A particle in an octomino

· · · A ·
· · B C D
E F G · ·
H · · · ·

A to H are unit squares. Bound the lowest eigenvalue λ of the continuum −∇² in the lettered region, with ψ = 0 on its walls. How much does λ rise when one square is removed?

Bounds, including those on each rise, are rounded outwards (lower ones down, upper ones up). Gaps and rises come from the printed bounds.

Enlarging the region lowers λ, so the enclosing 5×4 box gives λ ≥ π²(1/25 + 1/16) ≥ 1.011. Rounding it into a disc of the same area 8 also lowers it (Faber–Krahn), so λ ≥ 2.4048²π/8 ≥ 2.271. Along a wall-to-wall chord of length ℓ, the kinetic energy is at least π²/ℓ² per unit probability. Summed over the axis-parallel chords through a point, 1/ℓ² is 1/9 + 1/4 = 13/36 in B, C, E and G; 1/9 + 1 = 10/9 in D and F; 1/4 + 1 = 5/4 in A and H. So λ ≥ 13π²/36 ≥ 3.564.

The inscribed 3×1 rectangle BCD gives λ ≤ 10π²/9 ≤ 10.97. A better trial state mixes the normalized ground states of four rectangles, each extended by zero: u₁ on BCD (3×1, level 10.97), u₂ on EFG (3×1, level 10.97), u₃ on AC (1×2, level 12.34) and u₄ on BG (1×2, level 12.34). Where they overlap, (∫uᵢuⱼ, ∫∇uᵢ·∇uⱼ) is (0.429, 1.54) for u₁u₃; (0.214, 0.767) for u₁u₄ and u₂u₄. These are rounded to the safe side, and ψ = 10u₁ + 2u₂ + 7u₃ + 4u₄ has ∫ψ² ≥ 249.604 and ∫|∇ψ|² ≤ 2232.212, so λ ≤ 8.944.

Hersch's method gives each shared edge its own number p, and adds p∫ψ² over that edge to the energy on one side and −p∫ψ² on the other, which changes nothing in total. Each square then separates into intervals with these Robin coefficients at their ends (∞ at walls), and λ is at least the lowest square's level. The table gives each interval's two coefficients and its ground state, with rounded constants and coordinates measured within the square, and adds up the exact levels, each rounded down.

square | x ends: ground state | y ends: ground state | level ≥
A | (∞, ∞): sin(πx) | (−2, ∞): sinh(1.92(1−y)) | 9.86 − 3.67 = 6.19
B | (∞, 0.1): sin(1.63x) | (0.6, ∞): sin(1.88(1−y)) | 2.66 + 3.53 = 6.19
C | (−0.1, 2): sin(1.01(1−x) + 0.47) | (∞, 2): sin(2.29y) | 1.01 + 5.23 = 6.24
D | (−2, ∞): sinh(1.92(1−x)) | (∞, ∞): sin(πy) | −3.67 + 9.86 = 6.19
E | (∞, −0.6): sin(1.05x) | (2, ∞): sin(2.29(1−y)) | 1.10 + 5.23 = 6.33
F | (0.6, −1.8): cosh(1.85x + 0.34) | (∞, ∞): sin(πy) | −3.41 + 9.86 = 6.45
G | (1.8, ∞): sin(2.25(1−x)) | (∞, −0.6): sin(1.05y) | 5.04 + 1.10 = 6.14
H | (∞, ∞): sin(πx) | (∞, −2): sinh(1.92y) | 9.86 − 3.67 = 6.19

Hence λ ≥ 6.14, set by G. Subdividing tightens this. Each row below uses the optimal p on its grid for the lower bound, and Rayleigh–Ritz with piecewise biquadratic functions for the upper one. Graded parts grow as 1:3:5:… from both ends.

parts per side | numbers p | functions | lower | upper | gap/upper | time
1 | 7 | 15 | 6.22 | 7.86 | 21% | 5 ms
2 equal | 46 | 93 | 6.82 | 7.74 | 12% | 9 ms
4 equal | 220 | 441 | 7.23 | 7.66 | 5.6% | 20 ms
8 equal | 952 | 1905 | 7.44 | 7.63 | 2.5% | 60 ms
8 graded | 952 | 1905 | 7.519 | 7.614 | 1.2% | 60 ms
16 graded | 3952 | 7905 | 7.583 | 7.611 | 0.37% | 0.4 s

The certificate's 6.14 closes 64% of the gap between the chords' 3.564 and the upper bound 7.611.

Removing a square can only raise λ. The same method encloses the new level, here for six of the squares, favouring the well-occupied ones, beside the (uncertified) probability that each held before. Rises are measured from [7.583, 7.611].

removed | probability | lower | upper | rise
A | 8.6% | 8.428 | 8.469 | 10% to 12%
B, which cuts off ACD | 26% | 9.380 | 9.407 | 23% to 25%
C, which cuts off A and D | 48% | 9.015 | 9.044 | 18% to 20%
F, which cuts off EH | 2.2% | 7.729 | 7.771 | 1.5% to 2.5%
G, which cuts off EFH | 11% | 8.133 | 8.167 | 6.8% to 7.8%
H | <0.1% | 7.569 | 7.616 | at most 0.44%